Orientation of BrBO in 20 kV/cm and 100 GW/cm²

Treat BrBO as a rigid linear rotor with B = 3.585 GHz. A static field of 20 kV/cm acts on its dipole of 2.99 D, and a nonresonant laser of 100 GW/cm², polarized along that field, acts on its polarizability anisotropy of 3 Å³ (B3LYP/def2-TZVPPD). The coupling is 0.5034 GHz per D·kV/cm and 0.3163 GHz per Å³·GW/cm². In units of B, rounded, with constants dropped and nuclear spin ignored,

H = J² − 8.4 cos θ − 26.5 cos²θ,

where θ is the angle between axis and field. The angular momentum J has projection M = 1 on the field. Bound the lowest energy E in this sector, and its ⟨cos θ⟩. All claims are about this model, not about experiment.

Bounds, including derived ones and the tabulated min U and max U, are rounded outwards (lower ones down, upper ones up). Slacks come from the printed numbers.

Put c = cos θ and write the state's θ dependence as (1 − c²)^(1/2)f(c). Then H takes f to −(1 − c²)f″ + 4cf′ + (2 − 8.4c − 26.5c²)f. Dropping the derivatives gives E ≥ −32.90, from c = 1. The field-free state f = 1 has ⟨c⟩ = 0 and ⟨c²⟩ = 0.2, so E ≤ −3.30.

For f = exp(∫W dc) the local energy is

U = 2 − 8.4c − 26.5c² + 4cW − (1 − c²)(W′ + W²),

and Barta's inequalities put E between its least and greatest values on [−1, 1]. The least is concave in W, so finding a good polynomial W is a convex problem.

W = 2.1 gives U = −2.41 − 22.09c², with minima −24.50 at c = ±1.

W = 2.3 + 2.5c gives U = −5.79 − 10.7c − 14.96c² + 11.5c³ + 6.25c⁴, with minima −15.300 at c = −1 and −15.477 at c = 0.8.

W = 3.248 + 2.424c − 1.148c² gives U ≈ −10.9735 − 8.8583c − 2.2489c² + 14.4238c³ − 2.8995c⁴ − 5.5655c⁵ + 1.3179c⁶, with minima −14.804 at c = −1, −14.806 at c = 0.71 and −14.804 at c = 1.

In the table, Ritz's upper bound uses a polynomial f of one degree more than W. Degree 25 gives E ≤ −14.70482747, which is 11.4 below the field-free state's energy. Slack is the distance from min U up to that bound, relative to 11.4. The moments are those of the dual optimum, an uncertified distribution on the lowest points of U.

degree of W | min U | slack | max U | Ritz | ⟨c⟩ | ⟨c²⟩ | time
0 | −24.5 | 86% | −2 | −8.2 | 0.000 | 1.000 | 30 ms
1 | −15.48 | 6.8% | −4 | −12.0 | 0.720 | 0.663 | 40 ms
2 | −14.81 | 0.92% | −8.7 | −13.88 | 0.779 | 0.646 | 60 ms
3 | −14.7145 | 0.085% | −12.0 | −14.51 | 0.787 | 0.644 | 90 ms
5 | −14.70505 | 0.0020% | −12.9 | −14.7007 | 0.788 | 0.644 | 200 ms
7 | −14.7048373 | 8.6×10⁻⁵% | −8.7 | −14.704796 | 0.788 | 0.644 | 400 ms

The state of degree 25 has ⟨c⟩ = 0.788 and ⟨c²⟩ = 0.644. Altogether −14.7048373 ≤ E ≤ −14.70482747, or about −52.72 GHz for BrBO. Barta's lower bound is closer than Ritz's upper one at degree 1, 2, 3, 5 and 7. The constant W = 8.4/4 would make U flat, and the bound exact, if the cos²θ coupling were W² ≈ 4.41 in place of 26.5.

E is concave in the coupling x = 8.4 of cos θ, with slope −⟨cos θ⟩. Lower bounds on either side (each from its own W), with the Ritz bound at x (rounded up), therefore enclose the slope. W of degree 0 gives E ≥ −27 at x = −21.6 and E ≥ −40 at 38.4, so (−27 + 14)/30 ≤ ⟨cos θ⟩ ≤ (−14 + 40)/30, or −0.5 ≤ ⟨cos θ⟩ ≤ 0.9. W of degree 1 gives E ≥ −10.8 at x = −1.6 and E ≥ −22.9 at 18.4, so (−10.8 + 14.7)/10 ≤ ⟨cos θ⟩ ≤ (−14.7 + 22.9)/10, or 0.39 ≤ ⟨cos θ⟩ ≤ 0.82. W of degree 7 gives E ≥ −14.626025 at x = 8.3 and E ≥ −14.783681 at 8.5, so (−14.626025 + 14.704827)/0.1 ≤ ⟨cos θ⟩ ≤ (−14.704827 + 14.783681)/0.1, or 0.78802 ≤ ⟨cos θ⟩ ≤ 0.78854. The mean dipole of BrBO along the field is between 2.3561 and 2.3578 D.

Gaps and ratios use the printed bounds unless stated. Intermediate decimals and uncertified values are each rounded from full precision. The final lower bound is the table's at degree 7.